Three lower bounds compared for a Coulomb-plus-quadratic potential in three dimensions

(a) A particle in three dimensions has H = −∇² + V with V = r²/5 − 1/r (ħ²/2m = 1). E₀ is its lowest energy with angular momentum ℓ = 1. Bound E₀ by a solvable potential, by a factorization and by Temple's inequality.
(b) As in (a), with ℓ = 2.

Bounds are rounded outwards (lower ones down, upper ones up), and energy variances are rounded up. Gaps, percentages and ratios of misses come from the rounded numbers as printed.

(a) Writing ψ = rYf(r), with Y a spherical harmonic, makes f a radial function in 5 dimensions, with ∇²f = f″ + 4f′/r and weight r⁴.

The Coulomb potential V₀ = −4/r has levels eₙ = −4/(n + 2)². Since
  r(V − V₀ − 57/25) = r³/5 − 57r/25 + 3 = (r − 2)²(r/5 + 71/100) + (9/100)(r − 4/3)² ≥ 0
min–max gives E₀ ≥ −1 + 57/25 = 32/25.

For real W(r), integrating ‖f′ + Wf‖² by parts gives H = A†A + U, with A = d/dr + W and U = V + div W − W², where div W = W′ + 4W/r (it is enough to treat f that vanish near r = 0). As A†A ≥ 0, E₀ ≥ inf U, and a number lies under U if the difference can be written with no negative term. With W = br + a, U = (1/5 − b²)r² − 2abr + 5b − a² + (4a − 1)/r, and inf U is largest near a = 0.250 and b = 0.394. For W = 2r/5 + 1/4,
  div W = 2 + 1/r and W² = 4r²/25 + r/5 + 1/16
  U = r²/25 − r/5 + 31/16
  U − 27/16 = r²/25 − r/5 + 1/4 = (1/25)(r − 5/2)² ≥ 0
so E₀ ≥ 27/16 > 1.687.

Let E₁ be the next level in this sector. The isotonic potential V₀ = 49r²/256 − 215/(256r²) has levels eₙ = (7/16)(4n + 35/8). Since
  r²(V − V₀ + 1/3) = 11r⁴/1280 + r²/3 − r + 215/256 = (64/215)(r − 215/128)² + 11r⁴/1280 + 23r²/645 ≥ 0
min–max gives E₁ ≥ 469/128 − 1/3 = 1279/384 > 13/4. If E₁ ≥ ρ, then (H − E₀)(H − ρ) ≥ 0, so a state of mean energy η < ρ and variance σ² gives Temple's bounds η − σ²/(ρ − η) ≤ E₀ ≤ η.

For f = (1 + 3r)φ with φ = e^(−3r/2), (H − 2)f = (3r³/5 + r²/5 − 51r/4 + 79/4 − 7/r)φ. Averaging over the normalized φ², ⟨rⁿ⁺¹⟩/⟨rⁿ⟩ = (n + 5)/3, so ⟨1/r²⟩ = 3/4, ⟨1/r⟩ = 3/4, ⟨r⟩ = 5/3, ⟨r²⟩ = 10/3, ⟨r³⟩ = 70/9, ⟨r⁴⟩ = 560/27, ⟨r⁵⟩ = 560/9 and ⟨r⁶⟩ = 5600/27. Then
  ‖f‖² = ⟨9r² + 6r + 1⟩ = 30 + 10 + 1 = 41
  (f, (H − 2)f) = ⟨9r⁴/5 + 6r³/5 − 761r²/20 + 93r/2 − 5/4 − 7/r⟩ = 112/3 + 28/3 − 761/6 + 155/2 − 5/4 − 21/4 = −55/6
  ‖(H − 2)f‖² = ⟨9r⁶/25 + 6r⁵/25 − 763r⁴/50 + 93r³/5 + 2593r²/16 − 20257r/40 + 9097/16 − 553/(2r) + 49/r²⟩ = 224/3 + 224/15 − 42728/135 + 434/3 + 12965/24 − 20257/24 + 9097/16 − 1659/8 + 147/4 = 25633/2160
so η = 2 + (−55/6)/41 = 437/246 and σ² = (25633/2160)/41 − (55/246)² < 0.24. Thus E₀ ≥ 437/246 − 0.24/(13/4 − 437/246) > 1.613.

So 1.687 ≤ E₀ ≤ 1.777, a gap of 7.1% of the kinetic energy (1.26). Numerically (uncertified) E₀ ≈ 1.7140. On the same scale the lower bounds 1.280, 1.687 and 1.613 miss it by 34%, 2.1% and 8.0%, and the upper by 5.0%. Here the factorization comes 0.101/0.027 ≈ 3.7 times closer than Temple's inequality.

(b) Writing ψ = r²Yf(r), with Y a spherical harmonic, makes f a radial function in 7 dimensions, with ∇²f = f″ + 6f′/r and weight r⁶.

The Coulomb potential V₀ = −6/r has levels eₙ = −9/(n + 3)². Since
  r(V − V₀ − 16/5) = r³/5 − 16r/5 + 5 = (1/5)r(r − 2)² + (4/5)(r − 5/2)² ≥ 0
min–max gives E₀ ≥ −1 + 16/5 = 11/5.

For real W(r), integrating ‖f′ + Wf‖² by parts gives H = A†A + U, with A = d/dr + W and U = V + div W − W², where div W = W′ + 6W/r (it is enough to treat f that vanish near r = 0). With W = br + a, U = (1/5 − b²)r² − 2abr + 7b − a² + (6a − 1)/r, and inf U is largest near a = 0.167 and b = 0.417. For W = 5r/12 + 1/6,
  div W = 35/12 + 1/r and W² = 25r²/144 + 5r/36 + 1/36
  U = 19r²/720 − 5r/36 + 26/9
  U − 617/228 = 19r²/720 − 5r/36 + 125/684 = (19/720)(r − 50/19)² ≥ 0
so E₀ ≥ 617/228 > 2.706.

The isotonic potential V₀ = 49r²/256 − 19/(16r²) has levels eₙ = (7/16)(4n + 13/2). Since
  r²(V − V₀ + 1/4) = 11r⁴/1280 + r²/4 − r + 19/16 = (4/19)(r − 19/8)² + 11r⁴/1280 + 3r²/76 ≥ 0
min–max gives E₁ ≥ 147/32 − 1/4 = 139/32 > 13/3.

For f = φ = r^(3/2) e^(−2r), (H + 4)f = (r²/5 + 17/r − 39/(4r²))φ. Averaging over the normalized φ², ⟨rⁿ⁺¹⟩/⟨rⁿ⟩ = (n + 10)/4, so ⟨1/r⁴⟩ = 16/189, ⟨1/r³⟩ = 8/63, ⟨1/r²⟩ = 2/9, ⟨1/r⟩ = 4/9, ⟨r⟩ = 5/2, ⟨r²⟩ = 55/8 and ⟨r⁴⟩ = 2145/32. Then
  (f, (H + 4)f) = ⟨r²/5 + 17/r − 39/(4r²)⟩ = 11/8 + 68/9 − 13/6 = 487/72
  ‖(H + 4)f‖² = ⟨r⁴/25 + 34r/5 − 39/10 + 289/r² − 663/(2r³) + 1521/(16r⁴)⟩ = 429/160 + 17 − 39/10 + 578/9 − 884/21 + 169/21 = 92647/2016
so η = −4 + 487/72 = 199/72 and σ² = 92647/2016 − (487/72)² < 0.206. Thus E₀ ≥ 199/72 − 0.206/(13/3 − 199/72) > 2.632.

So 2.706 ≤ E₀ ≤ 2.764, a gap of 3.5% of the kinetic energy (1.67). Numerically (uncertified) E₀ ≈ 2.7202. On the same scale the lower bounds 2.200, 2.706 and 2.632 miss it by 31%, 0.85% and 5.3%, and the upper by 2.6%. Here the factorization comes 0.0882/0.0142 ≈ 6.2 times closer than Temple's inequality.